Quantum free energy of scalar vibrations on the medial bow-tie lattice at T = 1/4

The infinite medial bow-tie lattice has sites A to E in each cell (r₁,r₂). The bonds are A–B, A–C, A–D(0,−1), A–E(0,−1), B–C, B–C(−1,0), B–D, C–E, D–E, D–E(−1,0) and their translates, where a bare letter means cell 0. Each site has one displacement u, with mass 1 and a pinning energy (1/2)u². Bonds have energy ½κ(u − u′)², with κ = 1 on every bond. With ħ and Boltzmann's constant 1, bound W, the excess of the quantum over the classical free energy per mode.

Bounds are rounded outwards (lower ones down, upper ones up), and the gaps between them come from the printed numbers.

W is the mean of g = T ln(sinh y/y), y = 2√x, over the eigenvalues x = ω² of D, the matrix of force constants. As a sum of T ln(1 + x/ν²) over Matsubara frequencies ν, g(x) has derivatives of alternating sign. The largest absolute row sum of D is 9, so x ≤ 9, and pinning gives x ≥ 1.

Summing the squares in a row of Dᵏ gives the diagonal of D²ᵏ.
At A, D²: 5² + 4×1² = 29; D⁴: 29² + 4×9² + 8×1² = 1173; D⁶: 181² + 4×67² + 4×14² + 4×13² + 8×2² + 4×1² = 52213.
At B, C, D and E, D²: 5² + 4×1² = 29; D⁴: 29² + 2×10² + 2×9² + 2×2² + 6×1² = 1217.

For k = 0, 1, …, the moments mₖ = ⟨xᵏ⟩ begin 1, 5, 29, 913/5, 6041/5, 8265, 289657/5, 413761. The means of (9 − x)xᵏ begin 4, 16, 392/5, 2176/5, 13044/5, 82268/5. Those of (x − 1)xᵏ begin 4, 24, 768/5, 5128/5, 35284/5, 248332/5, and with both factors 12, 312/5, 1784/5, 10868/5.

A Gauss, Radau or Lobatto rule replaces the spectrum by a few weighted nodes with the same moments up to order K, fixing none, one or both ends of x's range as nodes. The others are the roots of a polynomial that is orthogonal under the weight which vanishes at those ends. The rule integrates a Hermite interpolant of g, whose remainder has one sign, so rules with a node at 1 give lower bounds and the others upper bounds.
K = 1: Lobatto gives (1/2) g(1) + (1/2) g(9) ≈ 0.074 + 0.439, so W ≥ 0.513.
   Gauss gives g(5), so W ≤ 0.571.
K = 2: Radau gives (1/5) g(1) + (4/5) g(6) ≈ 0.0298 + 0.5233, so W ≥ 0.5531.
   Radau gives (4/5) g(4) + (1/5) g(9) ≈ 0.3840 + 0.1758, so W ≤ 0.5598.
K = 3: Lobatto gives (1/7) g(1) + (100/133) g(26/5) + (2/19) g(9) ≈ 0.02126 + 0.44172 + 0.09250, so W ≥ 0.5554.
   Gauss, from the roots of 5x² − 47x + 90, gives 0.42583 g((47 − √409)/10) + 0.57417 g((47 + √409)/10) ≈ 0.14824 + 0.40859, so W ≤ 0.5569.
K = 4: Radau, from the roots of 30x² − 325x + 798, gives (43/503) g(1) + 0.469066 g(3.76129) + 0.44545 g(7.0720) ≈ 0.01272 + 0.21456 + 0.32899, so W ≥ 0.55627.
   Radau, from the roots of 45x² − 380x + 638, gives 0.3338 g(2.312) + 0.61635 g(6.1326) + (43/863) g(9) ≈ 0.10293 + 0.40982 + 0.04379, so W ≤ 0.55654.
K = 5: Lobatto, from the roots of 606x² − 5967x + 13010, gives 0.066649 g(1) + 0.38572229 g(3.2589614) + 0.5191285 g(6.587573) + 0.0284999 g(9) ≈ 0.0099177 + 0.1574508 + 0.3639522 + 0.0250449, so W ≥ 0.556365.
   Gauss, from the roots of 430x³ − 6085x² + 25465x − 29378, gives 0.22641809 g(1.901713) + 0.45370745 g(4.865255) + 0.31987446 g(7.3841944) ≈ 0.0592282 + 0.2533915 + 0.2438076, so W ≤ 0.556428.
K = 6: Radau, from the roots of 2392x³ − 37402x² + 180141x − 257918, gives 0.045145 g(1) + 0.273104 g(2.61022) + 0.43494074 g(5.4591250) + 0.2468101 g(7.566944) ≈ 0.0067178 + 0.0931053 + 0.2650886 + 0.1914882, so W ≥ 0.556399.
   Radau, from the roots of 5098x³ − 66814x² + 256911x − 272752, gives 0.18914938 g(1.7565126) + 0.3915130 g(4.354403) + 0.4045339 g(6.995009) + 0.0148037 g(9) ≈ 0.0462334 + 0.2007792 + 0.2963916 + 0.0130091, so W ≤ 0.556414.

Gaps are relative to the last row's midpoint, W ≈ 0.556.
K | W ≥ | W ≤ | gap/W
6 | 0.556399 | 0.556414 | 0.0027%
7 | 0.5564036 | 0.5564070 | 0.00061%
8 | 0.55640563 | 0.55640634 | 0.00013%
9 | 0.55640580 | 0.55640598 | 3.2×10⁻⁵%
These rules and 20 exact moments took 0.08 s. The Wigner–Kirkwood series begins 5/6 − 29/45 + 14608/14175 − 6904/3375 ≈ −0.8262, with growing terms from the second on. Over a range of T, K = 8 gives:
T | W ≥ | W ≤
1 | 0.199160 | 0.199161
1/2 | 0.357925 | 0.357926
1/4 | 0.556405 | 0.556407
1/8 | 0.737140 | 0.737151
1/16 | 0.870682 | 0.870704

The derivatives of √x and ln x alternate too, so the K = 9 rules put the zero-point energy per mode at 1.090873 ≤ ⟨ω⟩/2 ≤ 1.090887. Applied to T ln(2 sinh y), which includes the classical T ln(ω/T), they give the whole free energy per mode, 1.090578 ≤ f ≤ 1.090599.